Weighted cluster bounds for the t–J model on a two-dimensional net with four-rings, hexagons and three sites per cell at n = 1/2

Spin-½ electrons move on an infinite two-dimensional lattice with sites A, B and C in each cell, and the operators c are projected so that no site is doubly occupied. Each cell's bonds, with the far end's cell offset in brackets, are of four types:
  α: A–B, A–B(1,1)
  β: A–C
  γ: A–A(1,0)
  δ: C–C(1,0)
Coordination numbers are 5 for A, 2 for B, and 3 for C.

  H = Σ_bonds [−t T_ij + J(S_i·S_j − (1/4) n_i n_j)],

with T_ij = Σ_σ (c†_iσ c_jσ + h.c.), n_i = n_i↑ + n_i↓ and S_i the spin at i. Here t = 1 and J = 1. There are n = 1/2 electrons per site, or 3/2 per cell, and e is the ground-state energy per site. How well do clusters of 2 to 10 sites bound e from below?

Bounds are rounded outwards (lower ones down, upper ones up). Unless stated otherwise, gaps and percentages come from the printed numbers.

Single bonds. First write H as a sum of two-site operators h.
  α, 2 per cell (1 = A, 2 = B): h = −T_12 + S_1·S_2 − 0.25 n_1 n_2. With N = 0 to 2 electrons the lowest levels are 0, −1 and −1.
  β, 1 per cell (1 = A, 2 = C): the same h as α.
  γ, 1 per cell (1 = A, 2 = A): the same h as α.
  δ, 1 per cell (1 = C, 2 = C): the same h as α.
The minima add, so e ≥ [2 × (−1) − 1 − 1 − 1]/3 ≥ −1.6667.

Upper bounds come from trial states. Uncorrelated sites, filled at random, have energy −5/48. A Fermi sea with one fixed spin direction on each site in a doubled cell (a net spin of 0.08 per site, densities that differ by up to 0.24 on equivalent sites) gives e ≤ −0.7626. Separate strips holding 9/10 of the bonds, in matrix-product states of bond dimension 120, give e ≤ −0.9008. A gap is the distance from a lower bound to −0.9008, relative to the energy −5/48 + 0.9008 ≈ 0.7966 gained over the uncorrelated sites.

Anderson's clusters. Averaging a ground state over the lattice's symmetries keeps its energy and gives equivalent terms equal means. So if a cluster operator h has the same total coefficient, for each type of term, as one cell of H − μ Σ n_i, then 3e − 1.5μ = ⟨h⟩, which is at least the lowest level λ of h over all sectors of particle number and Sᶻ. Each bound has its own best μ, and a cluster's means refer to a mixture of the lowest states of h with the right density. Several clusters (I, II, …) may share h, and then their λ add. In equal sharing, each of them counts once for every symmetric copy that it has per cell. The table gives the lower bound on e when each total is shared equally, and when the shares are optimized. Sites are named by position, so B10 is site B of cell (1,0).
row | sites | shape | bonds | largest sector | equal weights | optimized | gap | seconds
(a) | A00 B00 C00; A00 C00 A10; A00 C00 C10 | path; path; path | 1α 1β; 1β 1γ; 1β 1δ | 6 | −1.5370 | −1.5034 | 76% | 0.1
(b) | A00 C00 C10; A00 B00 A10 | path; path | 1β 1δ; 1α 1γ | 6 | −1.4672 | −1.4513 | 69% | <0.1
(c) | A00 C00 A10 C10; A00 B00 C00 A10 | 4-ring; star | 2β 1γ 1δ; 1α 1β 1γ | 12 | −1.4770 | −1.4043 | 63% | 0.1
(d) | A00 C00 A10 C10; A00 B00 A11 B11 | 4-ring; path | 2β 1γ 1δ; 3α | 12 | −1.4384 | −1.4198 | 65% | 0.1
(e) | A00 B00 C00 A10 C10 | 4-ring, one dangling site | 1α 2β 1γ 1δ | 30 | −1.3280 | −1.3209 | 53% | <0.1
(f) | A00 B00 C00 A10 B10 C10 | 4-ring, two dangling sites | 2α 2β 1γ 1δ | 90 | −1.2694 | −1.2694 | 46% | <0.1
(g) | A00 C00 A10 B10 C10 C20 | 4-ring, two dangling sites | 1α 2β 1γ 2δ | 90 | −1.3068 | −1.2756 | 47% | 0.2
(h) | A00 C00 A10 B10 C10 A20 C20 | two 4-rings, one dangling site | 1α 3β 2γ 2δ | 210 | −1.2466 | −1.2069 | 38% | 0.3
(i) | C00 A10 B10 C10 A20 C20 C30 | 4-ring, three dangling sites | 1α 2β 1γ 3δ | 210 | −1.2867 | −1.2684 | 46% | 0.4
(j) | A00 C00 A10 B10 C10 A20 C20 B21 | two 4-rings, two dangling sites | 2α 3β 2γ 2δ | 560 | −1.1885 | −1.1253 | 28% | 0.5
(k) | A00 C00 A10 B10 C10 A20 C20 A30 C30 | three 4-rings, one dangling site | 1α 4β 3γ 3δ | 1680 | −1.2819 | −1.2004 | 38% | 3
(l) | A00 C00 A10 B10 C10 A20 C20 B21 C30 | two 4-rings, three dangling sites | 2α 3β 2γ 3δ | 1680 | −1.1774 | −1.1205 | 28% | 2
(m) | A00 C00 A10 C10 A11 B11 C11 A21 B21 C21 | two 4-rings, 6-ring | 4α 4β 2γ 2δ | 4200 | −1.1806 | −1.1806 | 35% | 1
(n) | C00 A10 C10 A20 B20 C20 A30 C30 B31 C40 | two 4-rings, four dangling sites | 2α 3β 2γ 4δ | 4200 | −1.1807 | −1.1149 | 27% | 4
With equal weights (c), (i), (k), (m) and (n) each lose to some smaller cluster. Optimized, (j) with 8 sites beats every equal-weight row. At equal size, optimized (l) beats (k) and (n) beats (m) despite having fewer bonds.

Number the sites as listed, from 1. Row (b) has bonds β 12, δ 23 in I and α 12, γ 13 in II. Its optimized weights, at μ = −1.68, round to
  h on I = −T_12 − T_23 + S_1·S_2 + S_2·S_3 − 0.25 n_1 n_2 − 0.25 n_2 n_3 + 0.37 n_1 + 1.08 n_2 + 0.6 n_3.
  h on II = −2 T_12 − T_13 + 2 S_1·S_2 + S_1·S_3 − 0.5 n_1 n_2 − 0.25 n_1 n_3 + 0.86 n_1 + 0.45 n_3 + 1.68 n_2.
With 0, 1, 2, … electrons the lowest levels are about 0.00, −0.670, −0.667, 0.55 on I; 0.00, −1.165, −1.166, 0.62 on II. The proved minima give e ≥ [−0.6696 − 1.1661 − 1.68 × 1.5]/3 = −1.4519. A separate certificate, not shown, has less rounded coefficients, and its own minima over all particle numbers give −1.4513.

Row (e) has bonds α 12, β 13 45, γ 14, δ 35. Its optimized weights, at μ = −0.896, round to
  h = −2 T_12 − 0.682 T_13 − 0.318 T_45 − T_14 − T_35 + 2 S_1·S_2 + 0.567 S_1·S_3 + 0.433 S_4·S_5 + S_1·S_4 + S_3·S_5 − 0.5 n_1 n_2 − 0.205 n_1 n_3 − 0.045 n_4 n_5 − 0.25 n_1 n_4 − 0.25 n_3 n_5 + 0.691 n_1 + 0.205 n_4 + 0.896 n_2 + 0.491 n_3 + 0.405 n_5.
The levels are about 0.00, −1.71, −2.618, −2.618, −2.25, −1.01. The proved minimum gives e ≥ [−2.6185 − 0.896 × 1.5]/3 ≥ −1.3209.

Row (g) has bonds α 34, β 12 35, γ 13, δ 25 56. Its optimized weights, at μ = −0.97, round to
  h = −2 T_34 − 0.26 T_12 − 0.74 T_35 − T_13 − 0.3 T_25 − 0.7 T_56 + 2 S_3·S_4 + 0.26 S_1·S_2 + 0.74 S_3·S_5 + S_1·S_3 − 0.12 S_2·S_5 + 1.12 S_5·S_6 − 0.5 n_3 n_4 − 0.03 n_1 n_2 − 0.22 n_3 n_5 − 0.25 n_1 n_3 + 0.03 n_2 n_5 − 0.28 n_5 n_6 + 0.32 n_1 + 0.65 n_3 + 0.97 n_4 − 0.12 n_2 + 0.62 n_5 + 0.47 n_6.
The levels are about 0.00, −1.67, −2.373, −2.372, −2.369, −2.15, −1.01. The proved minimum gives e ≥ [−2.3727 − 0.97 × 1.5]/3 = −1.2759. A separate certificate with less rounded coefficients gives −1.2756.

Row (j) has bonds α 34 38, β 12 35 67, γ 13 36, δ 25 57. In its certificate, at μ = −0.81, h is the sum over rows of the coefficient times the average of the operators.
operators | equal share | mean at equal shares (uncertified) | optimized coefficient, rounded
T_ij on β bonds, total −1:
  T_12, T_67 | 2/3 | 0.41 | −0.37
  T_35 | 1/3 | 0.05 | −0.63
S_i·S_j on β bonds, total 1:
  S_1·S_2, S_6·S_7 | 2/3 | −0.02 | 0.2
  S_3·S_5 | 1/3 | −0.01 | 0.8
n_i n_j on β bonds, total −0.25:
  n_1 n_2, n_6 n_7 | 2/3 | 0.13 | −0.25
  n_3 n_5 | 1/3 | 0.38 | 0
n_i on A, total 0.81:
  n_1, n_6 | 2/3 | 0.29 | 0.09
  n_3 | 1/3 | 0.64 | 0.72
n_i on C, total 0.81:
  n_2, n_7 | 2/3 | 0.59 | 0.55
  n_5 | 1/3 | 0.59 | 0.26
The terms that leave no choice add −2(T_34 + T_38)/2 − (T_13 + T_36)/2 − (T_25 + T_57)/2 + 2(S_3·S_4 + S_3·S_8)/2 − 0.5(n_3 n_4 + n_3 n_8)/2 + (S_1·S_3 + S_3·S_6)/2 − 0.25(n_1 n_3 + n_3 n_6)/2 + (S_2·S_5 + S_5·S_7)/2 − 0.25(n_2 n_5 + n_5 n_7)/2 + 0.81(n_4 + n_8)/2.
The levels are about 0.00, −1.26, −2.01, −2.120, −2.161, −2.161, −1.94, −1.54, −0.69. The proved minimum gives e ≥ [−2.1613 − 0.81 × 1.5]/3 ≥ −1.1255. A separate certificate with less rounded coefficients gives −1.1253. Equal weights let ⟨T_12⟩ exceed ⟨T_35⟩ by 0.36, and the optimum brings both to about 0.24.

Reweighting (j) gains 0.0632, or 22% of its gap at equal weights. By the unrounded bounds of separate runs, reweighting only n_i gives 55% of that gain, only n_i n_j gives 38%, only T_ij gives 33% and only S_i·S_j gives under 1%. Reweighting all but n_i gives 67%, all but n_i n_j gives over 99%, all but T_ij gives 77% and all but S_i·S_j gives 81%.

The gap 0.2245 of (j) splits among the terms of H by the difference of their uncertified means:
term | coefficient per site | mean in the bound | in the best trial state | part of the gap
T_ij on α bonds | −2/3 | 0.63179 | 0.42317 | 0.1391
T_ij on β bonds | −1/3 | 0.24485 | 0.54267 | −0.0993
T_ij on γ bonds | −1/3 | 0.47969 | 0.25787 | 0.0739
T_ij on δ bonds | −1/3 | 0.64231 | 0.43035 | 0.0707
S_i·S_j on α bonds | 2/3 | −0.08495 | −0.06255 | 0.0149
n_i n_j on α bonds | −1/6 | 0.12456 | 0.20415 | −0.0133
S_i·S_j on β bonds | 1/3 | −0.03964 | −0.14582 | −0.0354
n_i n_j on β bonds | −1/12 | 0.30562 | 0.23385 | 0.0060
S_i·S_j on γ bonds | 1/3 | −0.11628 | −0.03001 | 0.0288
n_i n_j on γ bonds | −1/12 | 0.26283 | 0.32157 | −0.0049
S_i·S_j on δ bonds | 1/3 | −0.15321 | −0.03518 | 0.0393
n_i n_j on δ bonds | −1/12 | 0.24818 | 0.19327 | 0.0046
These approximate parts add up to 0.2244.

Result: −1.1149 ≤ e ≤ −0.9008, a gap of 27%. The lower bound comes from row (n), by a separate certificate that is not shown. The best mean-field energy found, −0.7626, is too high by 0.1382 to 0.3523.